Density-matrix bounds for the methaniminium ion (H₂CNH₂⁺) as the orbital space grows

The model geometry is planar C2v, with these bond lengths in Å: C–N 1.28; C–H1, C–H2 1.09; N–H3, N–H4 1.02. Angles: H1–C–N 120°, H3–N–C 122°. H(M) is the Coulomb Hamiltonian of 10 electrons in the 5 highest filled orbitals of restricted Hartree–Fock/cc-pVDZ and the first M − 5 of their MP2 natural virtual orbitals, with 3 inner orbitals (3 a₁) kept full. This finite model is defined by its integrals in double precision, and its lower bounds say nothing about the continuum.

Orbitals (C2v labels; main atomic weights):
1 (a₁): σ(C–N, C–H); C 2s 30%, N 2p 28%, H1/H2 1s 18%
2 (b₂): σ(N–H); N 2p 50%, H3/H4 1s 21%
3 (a₁): σ(C–N); C 2p 36%, N 2p 30%, H1/H2 1s 19%
4 (b₂): σ(C–H); C 2p 40%, H1/H2 1s 32%
5 (b₁): π(C–N); N 2p 71%, C 2p 28%
6 (b₁): π*(C–N); C 2p 67%, N 2p 28%
7 (a₁): σ*(C–N); N 2p 36%, C 2p 28%, H3/H4 1s 18%
8 (b₂): σ*(N–H); H3/H4 1s 56%, N 2p 32%
9 (b₂): σ*(C–H); H1/H2 1s 54%, C 2p 32%
10 (a₁): σ*(C–H); H1/H2 1s 42%, C 2p 16%, C 2s 16%, non-valence 11%
11 (a₁): σ*(C–N, C–H, N–H); H3/H4 1s 24%, N 2s 22%, C 2s 15%, non-valence 24%

E(M) is its lowest singlet eigenvalue, in millihartree (mEh) from the Hartree–Fock determinant Φ, at −94.3950 hartree. How tight are the lower bounds at M = 6, 7, 8, 9, 10 and 11, and does a bound for one space hold in the next?

Energy bounds are rounded outwards (lower ones down, upper ones up), and the tabulated MP2, CCSD and CCSD(T) energies towards E. The gaps and percentages that follow come from the printed numbers, and are rounded up where marked ≤.

⟨H⟩ is linear in the one- and two-electron density matrices (the moments), so its minimum under conditions that every state obeys is a lower bound, here certified in interval arithmetic. The minimizing moments are called the optimum. With annihilators a, occupations n = a†a and their total N, ⟨B†B⟩ ≥ 0 for any linear combination B of monomials aa (D), a†a† (Q) or a†a (G). For aaa (T1) or a†aa (T2), the three-electron terms cancel in ⟨B†B + BB†⟩ ≥ 0. The moments are spin-invariant, and obey the sum rules ⟨X(N − 10)⟩ = ⟨XS_z⟩ = 0 for X = 1 or a†a.

The MP2 occupations of orbitals 6 to 11 are 0.037, 0.017, 0.015, 0.013, 0.012, 0.0087. Full CI gives the trial states Ψ, which are numerically exact.
M | determinants | totally symmetric singlet functions | distinct moments | E ≤
6 | C(6,5)² = 36 | 9 | 120 | −25.9036
7 | C(7,5)² = 441 | 60 | 209 | −49.0305
8 | C(8,5)² = 3,136 | 326 | 337 | −69.2432
9 | C(9,5)² = 15,876 | 1,408 | 534 | −81.540
10 | C(10,5)² = 63,504 | 5,068 | 806 | −102.630
11 | C(11,5)² = 213,444 | 15,744 | 1,189 | −121.215

Lower bounds, each with its gap over the correlation energy −E(M) and its seconds:
M | DQ | DQG | DQG+T1 | DQG+T1+T2
6 | −25.9037 (≤ 0.00039%, 0.02) | −25.9037 (≤ 0.00039%, 0.04) | −25.9037 (≤ 0.00039%, 0.05) | −25.9037 (≤ 0.00039%, 0.2)
7 | −143.2 (192%, 0.03) | −50.153 (2.3%, 0.06) | −49.931 (1.8%, 0.1) | −49.0542 (0.048%, 0.6)
8 | −325 (369%, 0.05) | −72.62 (4.9%, 0.1) | −70.962 (2.5%, 0.2) | −69.3775 (0.19%, 1.4)
9 | −518 (535%, 0.09) | −92.97 (14%, 0.2) | −86.10 (5.6%, 0.5) | −81.797 (0.32%, 3.4)
10 | −1052 (925%, 0.2) | −127.4 (24%, 0.4) | −110.87 (8.0%, 1.0) | −103.098 (0.46%, 8.5)
11 | −1671 (1279%, 0.6) | −154.3 (27%, 0.9) | −133.09 (9.8%, 2.1) | −121.863 (0.53%, 22)
At M = 6 there are only two holes, for which Q is exact.

At M = 7 (moments are uncertified), the DQG optimum violates T1, for example on orbitals 1 [σ(C–N, C–H)], 3 [σ(C–N)], 5 [π(C–N)], 6 [π*(C–N)] and 7 [σ*(C–N)]. Take B₁ = a₃↑a₁↓a₁↑, B₂ = a₇↑a₆↑a₅↓, B₃ = a₇↓a₇↑a₁↑ and B₄ = a₇↓a₇↑a₃↑, with {B₁†, B₂} = 0 (braces are anticommutators).
rounded mean of | Ψ | DQG
{B₁†, B₁} = n₁↑n₁↓n₃↑ + (1−n₁↑)(1−n₁↓)(1−n₃↑) = 1 − n₁↑ − n₁↓ − n₃↑ + n₁↑n₁↓ + n₁↑n₃↑ + n₁↓n₃↑ | 0.99130 | 0.99114
{B₂†, B₂} = n₅↓n₆↑n₇↑ + (1−n₅↓)(1−n₆↑)(1−n₇↑) | 0.00362 | 0.00370
{B₃†, B₃} = n₁↑n₇↑n₇↓ + (1−n₁↑)(1−n₇↑)(1−n₇↓) | 0.00267 | 0.00277
{B₄†, B₄} = n₃↑n₇↑n₇↓ + (1−n₃↑)(1−n₇↑)(1−n₇↓) | 0.00121 | 0.00111
{B₁†, B₃} = [n₁↑ + (1−n₁↑)]a†₁↓a†₃↑a₇↓a₇↑ = a†₁↓a†₃↑a₇↓a₇↑ | 0.01858 | 0.01897
{B₁†, B₄} = [n₃↑ + (1−n₃↑)]a†₁↑a†₁↓a₇↓a₇↑ = a†₁↑a†₁↓a₇↓a₇↑ | −0.02103 | −0.02392
{B₂†, B₃} = −[n₇↑ + (1−n₇↑)]a†₅↓a†₆↑a₇↓a₁↑ = −a†₅↓a†₆↑a₇↓a₁↑ | 0.00041 | 0.00047
{B₂†, B₄} = −[n₇↑ + (1−n₇↑)]a†₅↓a†₆↑a₇↓a₃↑ = −a†₅↓a†₆↑a₇↓a₃↑ | 0.00067 | 0.00082
{B₃†, B₄} = [n₇↑n₇↓ − (1−n₇↑)(1−n₇↓)]a†₁↑a₃↑ = −(1 − n₇↑ − n₇↓)a†₁↑a₃↑ | −0.00124 | −0.00149
For B = B₁ − 11B₂ + 19B₃ + 42B₄, the last column gives ⟨B†B + BB†⟩ = 0.99114 + 121×0.00370 + 361×0.00277 + 1764×0.00111 + 38×0.01897 − 84×0.02392 − 418×0.00047 − 924×0.00082 − 1596×0.00149 = −0.22375, against 0.69765 in Ψ. Alone, this 4×4 block gives E ≥ −50.148, closing 0.4% of the gap.

At M = 7, the DQG optimum violates T2, for example on orbitals 1 [σ(C–N, C–H)], 3 [σ(C–N)], 5 [π(C–N)], 6 [π*(C–N)] and 7 [σ*(C–N)]. Take B₁ = a†₇↓a₇↑a₆↑, B₂ = a†₅↓a₇↑a₁↑ and B₃ = a†₅↓a₇↑a₃↑.
rounded mean of | Ψ | DQG
{B₁†, B₁} = n₆↑n₇↑(1−n₇↓) + (1−n₆↑)(1−n₇↑)n₇↓ = n₇↓ + n₆↑n₇↑ − n₆↑n₇↓ − n₇↑n₇↓ | 0.00325 | 0.00335
{B₂†, B₂} = n₁↑(1−n₅↓)n₇↑ + (1−n₁↑)n₅↓(1−n₇↑) | 0.00281 | 0.00274
{B₃†, B₃} = n₃↑(1−n₅↓)n₇↑ + (1−n₃↑)n₅↓(1−n₇↑) | 0.00095 | 0.00083
{B₁†, B₂} = [n₇↑ + (1−n₇↑)]a†₅↓a†₆↑a₇↓a₁↑ = a†₅↓a†₆↑a₇↓a₁↑ | −0.00041 | −0.00047
{B₁†, B₃} = [n₇↑ + (1−n₇↑)]a†₅↓a†₆↑a₇↓a₃↑ = a†₅↓a†₆↑a₇↓a₃↑ | −0.00067 | −0.00082
{B₂†, B₃} = [(1−n₅↓)n₇↑ − n₅↓(1−n₇↑)]a†₁↑a₃↑ = −(n₅↓ − n₇↑)a†₁↑a₃↑ | −0.00135 | −0.00152
For B = B₁ + 2B₂ + 3B₃, the last column gives ⟨B†B + BB†⟩ = 0.00335 + 4×0.00274 + 9×0.00083 − 4×0.00047 − 6×0.00082 − 12×0.00152 = −0.00326, against 0.00118 in Ψ. Alone, this 3×3 block gives E ≥ −50.134, closing 1.7% of the gap.

At M = 8, the DQG optimum violates T1, for example on orbitals 2 [σ(N–H)], 4 [σ(C–H)], 5 [π(C–N)] and 8 [σ*(N–H)]. Take B₁ = a₈↑a₅↓a₄↑ and B₂ = a₈↑a₅↓a₂↑.
rounded mean of | Ψ | DQG
{B₁†, B₁} = n₄↑n₅↓n₈↑ + (1−n₄↑)(1−n₅↓)(1−n₈↑) = 1 − n₄↑ − n₅↓ − n₈↑ + n₄↑n₅↓ + n₄↑n₈↑ + n₅↓n₈↑ | 0.00416 | 0.00289
{B₂†, B₂} = n₂↑n₅↓n₈↑ + (1−n₂↑)(1−n₅↓)(1−n₈↑) | 0.00188 | 0.00082
{B₁†, B₂} = [n₅↓n₈↑ − (1−n₅↓)(1−n₈↑)]a†₄↑a₂↑ = −(1 − n₅↓ − n₈↑)a†₄↑a₂↑ | −0.00211 | −0.00223
In the last column the cross term's size exceeds the Cauchy–Schwarz limit √(0.00289×0.00082) = 0.00154. For B = B₁ + B₂, ⟨B†B + BB†⟩ = 0.00289 + 0.00082 − 2×0.00223 = −0.00075, against 0.00182 in Ψ. Alone, this 2×2 block gains next to nothing.

At M = 8, the DQG optimum violates T2, for example on orbitals 2 [σ(N–H)], 4 [σ(C–H)], 6 [π*(C–N)] and 8 [σ*(N–H)]. Take B₁ = a†₆↓a₈↑a₄↑ and B₂ = a†₆↓a₈↑a₂↑.
rounded mean of | Ψ | DQG
{B₁†, B₁} = n₄↑(1−n₆↓)n₈↑ + (1−n₄↑)n₆↓(1−n₈↑) = n₆↓ − n₄↑n₆↓ + n₄↑n₈↑ − n₆↓n₈↑ | 0.0041 | 0.0030
{B₂†, B₂} = n₂↑(1−n₆↓)n₈↑ + (1−n₂↑)n₆↓(1−n₈↑) | 0.0018 | 0.0004
{B₁†, B₂} = [(1−n₆↓)n₈↑ − n₆↓(1−n₈↑)]a†₄↑a₂↑ = −(n₆↓ − n₈↑)a†₄↑a₂↑ | −0.0022 | −0.0021
In the last column the cross term's size exceeds the Cauchy–Schwarz limit √(0.0030×0.0004) = 0.0011. For B = B₁ + 2B₂, ⟨B†B + BB†⟩ = 0.0030 + 4×0.0004 − 4×0.0021 = −0.0038, against 0.0025 in Ψ. Alone, this 2×2 block gives E ≥ −72.60, closing 0.6% of the gap.

The best bounds enclose the fall in E at each step. The last two columns name the first trial state that lies below the smaller space's lower bound.
step | at least | at most | undercuts DQG | undercuts DQ
6 → 7 | −25.9037 − (−49.0305) = 23.1268 | −25.9036 − (−49.0542) = 23.1506 | M = 7 | M = 7
7 → 8 | −49.0542 − (−69.2432) = 20.189 | −49.0305 − (−69.3775) = 20.347 | M = 8 | none here
8 → 9 | −69.3775 − (−81.540) = 12.1625 | −69.2432 − (−81.797) = 12.5538 | M = 9 | none here
9 → 10 | −81.797 − (−102.630) = 20.833 | −81.540 − (−103.098) = 21.558 | M = 10 | none here
10 → 11 | −103.098 − (−121.215) = 18.117 | −102.630 − (−121.863) = 19.233 | none here | none here
So a bound does not carry over: the best one for M = 6, 7, 8, 9 or 10 is provably false in the next space.

Floating-point approximations, and the side of E(M) on which the bounds put them:
M | MP2 | CCSD | CCSD(T)
6 | −15.8 above | −25.9036 undecided | −25.9036 undecided
7 | −39.2 above | −48.70 above | −48.898 above
8 | −59.4 above | −68.77 above | −69.00 above
9 | −68.6 above | −80.91 above | −81.29 above
10 | −84.9 above | −101.70 above | −102.32 above
11 | −98.9 above | −119.97 above | −120.85 above
With all 40 virtual orbitals, MP2 gives −234.0.